Ground-state bootstrap of a loop of three Josephson junctions

Superconducting islands 1 and 2 and the ground, 0, are joined by the junctions 1–0, 1–2 (area 2) and 2–0. A junction of the default area, 1, has capacitance C and Josephson energy 0.5, in units of e²/2C. A further capacitance C joins each of 1–0 and 2–0. H = 4nᵀc⁻¹n + V, where c is the capacitance matrix in units of C, nⱼ = −i ∂/∂φⱼ counts Cooper pairs, with no cut-off, and
  V = −0.5 cos φ₁ − 0.5 cos φ₂ − cos(φ₁ − φ₂).
Bound the ground energy E₀ on both sides.

Bounds, including derived ones, are rounded outwards (lower ones down, upper ones up). Gaps and growth factors come from the printed numbers.

Here c = [4, −2; −2, 4], so the charging energy is (4n₁² + 4n₁n₂ + 4n₂²)/3. The ground state is invariant under (φ₁, φ₂) → (−φ₁, −φ₂) and (φ₁, φ₂) → (φ₂, φ₁). For an angle θ, write i[H, θ] = 2κm with [θ, m] = i, and V′ = i[m, V]. The stationarity of m sin tθ is the recursion 2κt⟨m cos tθ m⟩ = ⟨V′ sin tθ⟩ − ½κt³⟨cos tθ⟩. For instance, at t = 1:
  θ = φ₁: κ = 4/3, m = n₁ + 0.5n₂, V′ = 0.5 sin φ₁ + 0.25 sin φ₂ + 0.5 sin(φ₁ − φ₂)
    ⟨m cos θ m⟩ = (6 − 16⟨cos φ₁⟩ + 6⟨cos φ₂⟩ − 6⟨cos 2φ₁⟩ − 3⟨cos(φ₁ + φ₂)⟩ + 3⟨cos(φ₁ − φ₂)⟩ − 6⟨cos(2φ₁ − φ₂)⟩)/64
  θ = φ₁ − φ₂: κ = 4/3, m = 0.5n₁ − 0.5n₂, V′ = 0.25 sin φ₁ − 0.25 sin φ₂ + sin(φ₁ − φ₂)
    ⟨m cos θ m⟩ = (12 + 3⟨cos φ₁⟩ + 3⟨cos φ₂⟩ − 16⟨cos(φ₁ − φ₂)⟩ − 3⟨cos(2φ₁ − φ₂)⟩ − 3⟨cos(φ₁ − 2φ₂)⟩ − 12⟨cos(2φ₁ − 2φ₂)⟩)/64

For a real periodic F, H is the local energy ε = (H exp F)/exp F plus a positive form in the operators ∂ⱼ − ∂ⱼF. Take
  F = 0.29 cos φ₁ + 0.29 cos φ₂ + 0.45 cos(φ₁ − φ₂)
  ∂₁F = −0.29 sin φ₁ − 0.45 sin(φ₁ − φ₂)
  ∂₂F = −0.29 sin φ₂ + 0.45 sin(φ₁ − φ₂)
  ε = (−3707 − 3005 cos φ₁ − 3005 cos φ₂ + 841 cos 2φ₁ + 841 cos(φ₁ + φ₂) − 6841 cos(φ₁ − φ₂) + 841 cos 2φ₂ + 1305 cos(2φ₁ − φ₂) + 1305 cos(φ₁ − 2φ₂) + 2025 cos(2φ₁ − 2φ₂))/15000
A sum of squares proves ε ≥ −0.8, so E₀ ≥ −0.8. With more harmonics,
  F = 0.3 cos φ₁ + 0.3 cos φ₂ + 0.62 cos(φ₁ − φ₂) − 0.03 cos(2φ₁ − φ₂) − 0.03 cos(φ₁ − 2φ₂) − 0.02 cos(2φ₁ − 2φ₂)
  ε = (−5714 − 2838 cos φ₁ − 2838 cos φ₂ + 900 cos 2φ₁ + 873 cos(φ₁ + φ₂) − 2464 cos(φ₁ − φ₂) + 900 cos 2φ₂ + 180 cos(2φ₁ − φ₂) + 180 cos(φ₁ − 2φ₂) − 270 cos(3φ₁ − φ₂) + 2244 cos(2φ₁ − 2φ₂) − 270 cos(φ₁ − 3φ₂) − 678 cos(3φ₁ − 2φ₂) − 678 cos(2φ₁ − 3φ₂) + 27 cos(4φ₁ − 2φ₂) − 469 cos(3φ₁ − 3φ₂) + 27 cos(2φ₁ − 4φ₂) + 36 cos(4φ₁ − 3φ₂) + 36 cos(3φ₁ − 4φ₂) + 16 cos(4φ₁ − 4φ₂))/15000
Now ε ≥ −0.74, so E₀ ≥ −0.74.

At level L, an operator O combines products of up to L of V's exponentials, and of up to L − 1 with one nⱼ. Every state has ⟨O†O⟩ ≥ 0, and the ground state is stationary and has ⟨O†[H, O]⟩ ≥ 0 too. The least and greatest ⟨H⟩ that they allow bound E₀, by exactly checked semidefinite duals. The gap is from the lower bound to the best trial energy, relative to the energy gained from V, −E₀ ≈ 0.606.

L | operators | lower, from ⟨O†O⟩ alone | lower | upper | gap | seconds
1 | 9 | −0.803 | −0.730 | none | 0.20 | 0.05
2 | 33 | −0.628 | −0.6072 | −0.171 | 0.0020 | 0.1
3 | 75 | −0.6080 | −0.60598857 | −0.426 | 1.6×10⁻⁶ | 0.7

Trial states give E₀ ≤ −0.376 (a product state) and E₀ ≤ −0.60598762 (all |nⱼ| ≤ 15). The bootstrap's upper bound can't pass about −0.549, the ground energy with n shifted by (0, 0.5), whose commutators are the same. With constraints left out at level 2:

restriction | lower | distance from the best trial energy grows by
no exponential multiplies an nⱼ | −0.640 | ×28
only multiples of one term's angle | −0.6094 | ×2.8
⟨O†[H, O]⟩ ≥ 0 only at level 1, stationarity kept | −0.626 | ×17
no new operator uses φ₁ or φ₂ | −0.671 | ×54
no new operator uses φ₁ − φ₂ | −0.638 | ×26

The constraints bound other means too. The last two columns are uncertified.

mean of | certified at level 2, with ⟨H⟩ ≤ the trial energy | an optimum of ⟨O†O⟩ ≥ 0 at level 1 | product state
cos φ₁ | [0.493, 0.526] | 0.57 | 0.55
cos(φ₁ − φ₂) | [0.588, 0.616] | 0.64 | 0.30
n₁² | [0.265, 0.294] | 0.22 | 0.18
n₁n₂ | [−0.192, −0.170] | −0.14 | 0 within 10⁻⁴

O = −sin φ₁ − sin φ₂ has zero mean, ⟨O[H, O]⟩ ≤ 1.981 and ⟨O²⟩ ≥ 1.342, so E₁ − E₀ ≤ 1.477 (diagonalization gives 1.294). With a flux phase of π/2 on junction 1–2 instead, level 2 and a trial state put E₀ in [−0.50228, −0.50162], higher by at least 0.103. With a flux phase of π on junction 1–2 instead, level 2 and a trial state put E₀ in [−0.37031, −0.37009], higher by at least 0.235. Second-order perturbation theory gives −0.5625, which is provably too high. The harmonic approximation min V + ½Σω, with min V ≈ −2 and ω ≈ 1.414, 1.826, gives −0.38, which is provably too high.